Completing the square for a well with exponential walls

(a) A particle on the line has H = −d²/dx² + V with V = (1/2)e^(−2x) + 2e^(2x) (ħ²/2m = 1). E₀ is its lowest energy. Bound E₀ from below by factorizing H, and from above by a trial state.
(b) As in (a), with V = (1/2)e^(−2x) + 4e^(2x).
(c) As in (a), with V = (1/2)e^(−2x) + 9e^(2x).

Bounds are rounded outwards (lower ones down, upper ones up). Gaps, and the percentages by which bounds miss, come from the rounded numbers as printed.

(a) Put y = e^(−x) > 0, so that y′ = −y and V = y²/2 + 2/y².

For real W(x), integrating ‖ψ′ + Wψ‖² by parts gives H = A†A + U, with A = d/dx + W and U = V + W′ − W². As A†A ≥ 0, E₀ ≥ inf U, and a number lies under U if the difference can be written with no negative term.

With W = a/y, U = y²/2 + a/y + (2 − a²)/y², and inf U is largest near a = 0.707. For W = 1/y,
  W′ = 1/y and W² = 1/y²
  U = y²/2 + 1/y + 1/y²
  y²(U − 17/8) = y⁴/2 − 17y²/8 + y + 1 = (y − 4/3)²(y²/2 + 4y/3 + 13/24) + 2y/27 + 1/27 ≥ 0
so E₀ ≥ 17/8 > 2.12.

With W = by + a/y, U = (1/2 − b²)y² − by − 2ab + a/y + (2 − a²)/y², and inf U is largest near a = 1.41 and b = −0.707. For W = 7/(5y) − 7y/10,
  W′ = 7y/10 + 7/(5y) and W² = 49y²/100 − 49/25 + 49/(25y²)
  U = y²/100 + 7y/10 + 49/25 + 7/(5y) + 1/(25y²)
  y²(U − 99/25) = y⁴/100 + 7y³/10 − 2y² + 7y/5 + 1/25 = (y − 7/5)²(y²/100 + 91y/125 + 47/2500) + 161y/6250 + 197/62500 ≥ 0
so E₀ ≥ 99/25 = 3.96.

Upper bound. The mean energy of any trial state is at least E₀. Take ψ = φ = y³ e^(−2y), so that ψ′/φ = 2y − 3. Averaging over the normalized φ², ⟨yⁿ⁺¹⟩/⟨yⁿ⟩ = (n + 6)/4, so ⟨1/y²⟩ = 4/5, ⟨y⟩ = 3/2 and ⟨y²⟩ = 21/8. Then
  kinetic = ⟨4y² − 12y + 9⟩ = 21/2 − 18 + 9 = 3/2
  potential = ⟨y²/2 + 2/y²⟩ = 21/16 + 8/5 = 233/80
and E₀ ≤ 3/2 + 233/80 = 353/80 < 4.42.

So 3.96 ≤ E₀ ≤ 4.42, a gap of 21% of the zero-point energy (2.23). Numerically (uncertified) E₀ ≈ 4.227. On the same scale the lower bounds 2.12 and 3.96 miss it by 94% and 12%, and the upper by 8.7%. In the numerical state, and for the last W, ⟨A†A⟩ makes up 4% of E₀ − 99/25 and ⟨U − 99/25⟩ the other 96%.

(b) Put y = e^(−x) > 0, so that y′ = −y and V = y²/2 + 4/y².

With W = ay, U = (1/2 − a²)y² − ay + 4/y², and inf U is largest near a = −0.297. For W = −y/2,
  W′ = y/2 and W² = y²/4
  U = y²/4 + y/2 + 4/y²
  y²(U − 11/4) = y⁴/4 + y³/2 − 11y²/4 + 4 = y(y − 2)²(y/4 + 3/2) + (9/4)(y − 4/3)² ≥ 0
so E₀ ≥ 11/4 = 2.75.

With W = by + a/y, U = (1/2 − b²)y² − by − 2ab + a/y + (4 − a²)/y², and inf U is largest near a = 2.00 and b = −0.707. For W = 2/y − 7y/10,
  W′ = 7y/10 + 2/y and W² = 49y²/100 − 14/5 + 4/y²
  U = y²/100 + 7y/10 + 14/5 + 2/y
  y(U − 31/6) = y³/100 + 7y²/10 − 71y/30 + 2 = (y − 5/3)²(y/100 + 18/25) + y²/75 + y/180 ≥ 0
so E₀ ≥ 31/6 > 5.16.

Upper bound. Take ψ = φ = y^(7/2) e^(−2y), so that ψ′/φ = 2y − 7/2. Averaging over the normalized φ², ⟨yⁿ⁺¹⟩/⟨yⁿ⟩ = (n + 7)/4, so ⟨1/y²⟩ = 8/15, ⟨y⟩ = 7/4 and ⟨y²⟩ = 7/2. Then
  kinetic = ⟨4y² − 14y + 49/4⟩ = 14 − 49/2 + 49/4 = 7/4
  potential = ⟨y²/2 + 4/y²⟩ = 7/4 + 32/15 = 233/60
and E₀ ≤ 7/4 + 233/60 = 169/30 < 5.64.

So 5.16 ≤ E₀ ≤ 5.64, a gap of 18% of the zero-point energy (2.61). Numerically (uncertified) E₀ ≈ 5.436. On the same scale the lower bounds 2.75 and 5.16 miss it by 103% and 11%, and the upper by 7.8%. In the numerical state, and for the last W, ⟨A†A⟩ makes up 4% of E₀ − 31/6 and ⟨U − 31/6⟩ the other 96%.

(c) Put y = e^(−x) > 0, so that y′ = −y and V = y²/2 + 9/y².

With W = ay, U = (1/2 − a²)y² − ay + 9/y², and inf U is largest near a = −0.243. For W = −y/2,
  W′ = y/2 and W² = y²/4
  U = y²/4 + y/2 + 9/y²
  y²(U − 4) = y⁴/4 + y³/2 − 4y² + 9 = y(y − 2)²(y/4 + 3/2) + (y − 3)² ≥ 0
so E₀ ≥ 4.

With W = by + a/y, U = (1/2 − b²)y² − by − 2ab + a/y + (9 − a²)/y², and inf U is largest near a = 3.00 and b = −0.707. For W = 3/y − 7y/10,
  W′ = 7y/10 + 3/y and W² = 49y²/100 − 21/5 + 9/y²
  U = y²/100 + 7y/10 + 21/5 + 3/y
  y(U − 178/25) = y³/100 + 7y²/10 − 73y/25 + 3 = (y − 2)²(y/100 + 37/50) + 1/25 ≥ 0
so E₀ ≥ 178/25 = 7.12.

Upper bound. Take ψ = φ = y^(7/2) e^(−3y/2), so that ψ′/φ = 3y/2 − 7/2. Averaging over the normalized φ², ⟨yⁿ⁺¹⟩/⟨yⁿ⟩ = (n + 7)/3, so ⟨1/y²⟩ = 3/10, ⟨y⟩ = 7/3 and ⟨y²⟩ = 56/9. Then
  kinetic = ⟨9y²/4 − 21y/2 + 49/4⟩ = 14 − 49/2 + 49/4 = 7/4
  potential = ⟨y²/2 + 9/y²⟩ = 28/9 + 27/10 = 523/90
and E₀ ≤ 7/4 + 523/90 = 1361/180 < 7.57.

So 7.12 ≤ E₀ ≤ 7.57, a gap of 14% of the zero-point energy (3.15). Numerically (uncertified) E₀ ≈ 7.388. On the same scale the lower bounds 4.00 and 7.12 miss it by 108% and 8.5%, and the upper by 5.8%. In the numerical state, and for the last W, ⟨A†A⟩ makes up 3% of E₀ − 178/25 and ⟨U − 178/25⟩ the other 97%.